A one-dimensional atom A₃BC with contact forces

The real line holds three bosons A of mass 1 and charge −1, one particle B of mass 4 and charge 1 and a fixed centre C of charge 1. H = Σpᵢ²/2mᵢ + Σgᵢⱼδ(xᵢ − xⱼ) over ten pairs (ħ = 1), with the charges' products g(AA) = 1, g(AB) = −1, g(AC) = −1 and g(BC) = 1. Is A₃BC stable, and where is the bottom E of its spectrum?

Decimal bounds are rounded outwards (lower ones down, upper ones up). Percentages come from the printed bounds.

A pair of reduced mass μ has the cusp exp(−κ|x|), with κ = −μg: κ(AA) = −1 × 1/2 = −1/2, κ(AB) = 1 × 4/5 = 4/5, κ(AC) = 1 × 1 = 1 and κ(BC) = −1 × 4 = −4. So AB is bound at −½ × 4/5 × 1 = −2/5 and AC is bound at −½ × 1 × 1 = −1/2.

Share each particle's kinetic energy equally among its attractive pairs (two for A, three for B), which then have reduced masses μ(AB) = 12/7 and μ(AC) = 2. Dropping the AA and BC repulsion leaves E ≥ −Σμg²/2 = −39/7 ≥ −5.5715.

Barta: E is at least the least Hψ/ψ of any positive ψ. The product ψ of the ten cusps cancels every δ, and decays in each gap at the rate a = Σκ of the pairs spanning it. With vᵢ = −∂ᵢ ln ψ/mᵢ, the ten orderings up to reflection have
ordering | a | v | Hψ/ψ = −Σ½mv²
AAABC | 4/5, 13/5, 27/5, −1 | −4/5, −9/5, −14/5, 8/5, 0 | −549/50
AAACB | 4/5, 13/5, 27/5, −8/5 | −4/5, −9/5, −14/5, 0, −2/5 | −309/50
AABAC | 4/5, 13/5, −11/5, −1 | −4/5, −9/5, 6/5, −6/5, 0 | −277/50
AABCA | 4/5, 13/5, −11/5, 4/5 | −4/5, −9/5, 6/5, 0, 4/5 | −257/50
AACAB | 4/5, 13/5, −12/5, −8/5 | −4/5, −9/5, 0, −4/5, −2/5 | −129/50
AACBA | 4/5, 13/5, −12/5, 4/5 | −4/5, −9/5, 0, −4/5, 4/5 | −177/50
ABAAC | 4/5, −12/5, −11/5, −1 | −4/5, 4/5, −1/5, −6/5, 0 | −117/50
ABACA | 4/5, −12/5, −11/5, 4/5 | −4/5, 4/5, −1/5, 0, 4/5 | −97/50
ACAAB | 4/5, −11/5, −12/5, −8/5 | −4/5, 0, 1/5, −4/5, −2/5 | −49/50
BAAAC | −8/5, −12/5, −11/5, −1 | 2/5, 4/5, −1/5, −6/5, 0 | −69/50
The least value, in AAABC, proves E ≥ −549/50 = −10.9800. The rate between AB and A₂C is −12/5, so ψ is not normalizable and is no trial state.

The v need not be a gradient. Squaring ∂ᵢ + mᵢvᵢ proves E ≥ −max Σ½mv² whenever the separation speeds of two neighbours, before and after their exchange, add up to at least −2g: −2 for AA, 2 for AB, 2 for AC and −2 for BC. The centre C keeps v = 0. The optimum rounds to this, with v reversed and negated in mirror images.
ordering | v | Σ½mv²
AAABC | −0.01, −0.65, −1.65, 0.57, 0 | 2.22235
AAACB | 0, −0.9, −1.9, 0, 0 | 2.21
AABAC | −0.55, −1.55, −0.53, −0.75, 0 | 2.19555
AABCA | −0.39, −1.39, 0.44, 0, 1.25 | 2.21055
AACAB | −0.45, −1.45, 0, 0.1, 0.73 | 2.2233
AACBA | −0.6, −1.6, 0, −0.27, 1.1 | 2.2108
ABAAC | −1.12, −0.78, 0.2, −0.8, 0 | 2.184
ABACA | −1.24, −0.57, −0.4, 0, 1.2 | 2.2186
ACAAB | −0.88, 0, 0.55, −0.45, 0.88 | 2.1885
BAAAC | −0.78, 0.88, −0.12, −1.12, 0 | 2.2384
In AABCA, for instance, AA has 2 × (−1) = −2, AB has 1.83 + 0.17 = 2 with ABACA, BC has −0.44 − 0.27 = −0.71 with AACBA and CA has 1.25 + 0.75 = 2 with AABAC. Hence E ≥ −2.2384.

For an upper bound, let the rate in a gap depend freely on the two groups that it separates: a = 0.86 for A–A₂BC, 1.6 for B–A₃C, 2.2 for C–A₃B, 2.4 for A₂–ABC, 1 for AB–A₂C, 1.2 for AC–A₂B and 4.5 for BC–A₃.
ordering | probability, rounded to sum to 1 | v | Σ½mv² | contacts Σga
AAABC | 0.0121 | −0.86, −1.54, −2.1, 0.575, 0 | 4.422 | 0.86 + 2.4 − 4.5 + 2.2 = 0.96
AAACB | 0.0166 | −0.86, −1.54, −2.1, 0, 0.4 | 4.081 | 0.86 + 2.4 − 4.5 + 1.6 = 0.36
AABAC | 0.0454 | −0.86, −1.54, 0.3, −1, 0 | 2.236 | 0.86 − 2.4 − 1.2 − 2.2 = −4.94
AABCA | 0.1161 | −0.86, −1.54, 0.3, 0, 0.86 | 2.105 | 0.86 − 2.4 + 1.2 − 0.86 = −1.2
AACAB | 0.0749 | −0.86, −1.54, 0, −0.6, 0.4 | 2.056 | 0.86 − 2.4 − 1 − 1.6 = −4.14
AACBA | 0.1393 | −0.86, −1.54, 0, 0.035, 0.86 | 1.928 | 0.86 − 2.4 + 1 − 0.86 = −1.4
ABAAC | 0.1089 | −0.86, −0.035, −0.2, −1, 0 | 0.8923 | −0.86 − 1 + 1.2 − 2.2 = −2.86
ABACA | 0.2785 | −0.86, −0.035, −0.2, 0, 0.86 | 0.7621 | −0.86 − 1 − 1.2 − 0.86 = −3.92
ACAAB | 0.1497 | −0.86, 0, 0.2, −0.6, 0.4 | 0.8898 | −0.86 − 1.2 + 1 − 1.6 = −2.66
BAAAC | 0.0585 | −0.4, 0.6, −0.2, −1, 0 | 1.020 | −1.6 + 1 + 1.2 − 2.2 = −1.6
The unrounded entries give E ≤ −1.3540, and sums of 3, 8 and 24 such functions, with identical particles told apart and then symmetrized, give −1.4445, −1.5087 and −1.5388 (3.3 s).

Against E ≤ −1.5388, relative gaps are 262% for shared kinetic energy, 614% for Barta and 44% for the unrounded v, whose bound is −2.2116 (30 ms). Dropping the AA repulsion lowers that to −3.674. Dropping the BC repulsion lowers that to −2.400.

The same bound on the fragments gives thresholds of at least −1.8603 for A + A₂BC, at least −1.1877 for A₂ + ABC, at least −1.1004 for AC + A₂B, at least −1.0945 for AB + A₂C, at least −0.7918 for B + A₃C, at least −0.7130 for C + A₃B and 0 for BC + A₃. The upper bound is not below the value for A + A₂BC, so stability is left open.